Band minimum with Raman-type spin–orbit coupling, in a square lattice with plane group p4gm

A spin-½ particle in the infinite plane has H = p² + 0.6 p₁σy + 0.05 σz + V, where p₁ and p₂ are the components of −i∇ along ∇x and across it (on the side of ∇y), and

V = −1.5 C₁ + 0.4 C₂ + 0.8 C₃ + 0.8 C₄
C₁ = cos x cos y
C₂ = cos 2x + cos 2y
C₃ = sin 2x sin y − sin x sin 2y
C₄ = cos 2x cos 2y

Lengths are in units of a/2π and energies of (2πħ/a)²/2m, for a square of side a. Reciprocal vectors G = (h, j) have integer entries, and |G|² = h² + j². Bound its least energy E₁ over all Bloch vectors.

Bounds are rounded outwards (lower ones down, upper ones up), and squared distances are rounded up. Percentages come from the printed numbers.

Term by term V ≥ −(1.5×1 + 0.4×2 + 0.8×2 + 0.8×1) = −4.7, and subdividing the cell proves V ≥ v = −1.33. First bound E₀, the least energy of p² + V, whose eigenfunction is positive and so fully symmetric.

function | t = p² | mean square
f₁ = 1 | 0 | 1
f₂ = cos x cos y | 2 | 1/4
f₃ = cos 2x + cos 2y | 4 | 1
f₄ = sin 2x sin y − sin x sin 2y | 5 | 1/2
f₅ = cos 2x cos 2y | 8 | 1/4
f₆ = cos 3x cos y + cos x cos 3y | 10 | 1/2
f₇ = sin 3x sin 2y − sin 2x sin 3y | 13 | 1/2
f₈ = cos 3x cos 3y | 18 | 1/4

C₁f₁ = f₂
C₂f₁ = f₃
C₃f₁ = f₄
C₄f₁ = f₅
Vf₁ = −1.5 f₂ + 0.4 f₃ + 0.8 f₄ + 0.8 f₅
C₁f₂ = (1/4) f₁ + (1/4) f₃ + (1/4) f₅
C₂f₂ = f₂ + (1/2) f₆
C₃f₂ = −(1/4) f₄ + (1/4) f₇
C₄f₂ = (1/4) f₂ + (1/4) f₆ + (1/4) f₈
Vf₂ = −0.375 f₁ + 0.6 f₂ − 0.375 f₃ − 0.2 f₄ − 0.375 f₅ + 0.4 f₆ + 0.2 f₇ + 0.2 f₈

Orthogonal to f₁ and f₂, p² + V ≥ t + v ≥ 4 − 1.33 = 2.67. So E = −0.29 is a lower bound if the Schur complement of p² + V − E on f₁ and f₂ is nonnegative. Each other function lowers that by at most the product of its couplings over t + v − E, which leaves [[a, b], [b, c]], with
a = 0.29 − 0.16/2.96 − 0.32/3.96 − 0.16/6.96 ≥ 0.1321
c = 0.7225 − 0.140625/2.96 − 0.02/3.96 − (9/256)/6.96 − 0.08/8.96 − 0.02/11.96 − 0.01/16.96 ≥ 0.6536
|b| = |−0.375 + 0.15/2.96 + 0.08/3.96 + 0.075/6.96| ≤ 0.2934
As a > 0 and ac ≥ b², E₀ ≥ −0.29. From above, f₁ + u f₂ has energy (−0.75 u + 0.65 u²)/(1 + 0.25 u²), and u = 0.54 gives E₀ ≤ −0.200. More functions give −0.26736 ≤ E₀ ≤ −0.26735.

Without V the least energy is min [p² − √(0.36 p² + 0.0025)] = −349/3600, so E₁ ≥ −1.4270. Multiplying the minimizing spinor plane wave by that eigenfunction gives E₁ ≤ E₀ − 349/3600 ≤ −0.3642. Completing squares, H = (p₁ + 0.3σy)² + p₂² − 0.09 + 0.05σz + V. A gauge field, even a matrix one, can't bring the kinetic energy below that of the spinor's modulus, so this diamagnetic inequality gives E₁ ≥ E₀ − 0.09 − 0.05 ≥ −0.4074. Or give a share s of p² to the spin terms and the rest to V, and add the two parts' least energies. These rows include the best of s = 0.1, 0.2, …, 0.9:

s | spin part ≥ | lattice part ≥ | E₁ ≥
0.3 | −0.3021 | −0.3308 | −0.6329
0.5 | −0.1835 | −0.3932 | −0.5767
0.7 | −0.1335 | −0.4887 | −0.6222

V's symmetries that keep the two axes, with the spin turned to match and time reversed for each reflection, leave 1/4 of the zone, a quadrilateral with corners Γ = (0, 0), X = (1/2, 0), X′ = (0, 1/2) and M = (1/2, 1/2). Keep 218 spinor waves, and use H ≥ p² − 0.6 |p| − 1.38 on the rest, with |p| ≥ |G| − max |k|, in a Schur complement at energy 0.5, to get a lower matrix. Cut the domain into cells, and let μ be the lower matrix's least eigenvalue at k, which is at most the lowest band there. For any point c, μ − |k − c|² is concave in k, so its least value at the corners bounds the whole cell. With rounded entries, eight triangles give E₁ ≥ −0.3673:

corners | μ there | c | squared distance to c | least difference
Γ, X′, (1/4, 1/4) | −0.3285, −0.1390, −0.3105 | (0.11, 0.11) | 0.0242, 0.1642, 0.0392 | −0.3527
Γ, (1/8, 0), (1/8, 1/8) | −0.3285, −0.3474, −0.3341 | (0.12, 0.01) | 0.0145, 0.0002, 0.0133 | −0.3476
(1/8, 0), (1/4, 0), (1/8, 1/8) | −0.3474, −0.3644, −0.3341 | (1/4, 0) | 0.0157, 0, 0.0313 | −0.3654
(1/8, 1/8), (1/4, 0), (1/4, 1/4) | −0.3341, −0.3644, −0.3105 | (0.25, 0.02) | 0.0267, 0.0004, 0.0529 | −0.3648
(1/4, 0), (3/8, 1/8), (1/4, 1/4) | −0.3644, −0.3452, −0.3105 | (0.27, 0.02) | 0.0008, 0.0221, 0.0533 | −0.3673
(1/4, 0), X, (3/8, 1/8) | −0.3644, −0.3273, −0.3452 | (0.3, 0) | 0.0025, 0.0400, 0.0213 | −0.3673
(1/4, 1/4), X′, M | −0.3105, −0.1390, −0.1501 | (1/4, 1/4) | 0, 0.1250, 0.1250 | −0.3105
(1/4, 1/4), X, M | −0.3105, −0.3273, −0.1501 | (0.39, 0.11) | 0.0392, 0.0242, 0.1642 | −0.3515

Ritz's value at about (0.285, 0), found by the bisection below, gives E₁ ≤ −0.365291. The slack is the distance to the best upper bound, as a share of E₀ − E₁ ≈ 0.0979. Now bisect the worst cell repeatedly, each half keeping its parent's bound if that is better. Here the corner values and distances aren't rounded.

method | E₁ ≥ | slack | time
diamagnetic | −0.4074 | 43% | –
sharing, s = 0.5 | −0.5767 | 216% | –
two triangles | −0.3957 | 31% | 92 ms
eight triangles | −0.3670 | 1.7% | 0.5 s
30 triangles | −0.365293 | 0.0020% | 1.8 s

So −0.365293 ≤ E₁ ≤ −0.365291. At Γ the band is at least −0.3285, so the minimum isn't there. The spin terms gain between 1.01 and 1.02 times what they do without V. At other couplings:

spin–orbit terms times | E₀ − E₁ | without V | a near-best k
0.5 | [0.0526, 0.0527] | 0.0500 | (0, 0)
1 | [0.0979, 0.0980] | 0.0969 | (0.29, 0)
1.5 | [0.2060, 0.2061] | 0.2056 | (0.45, 0)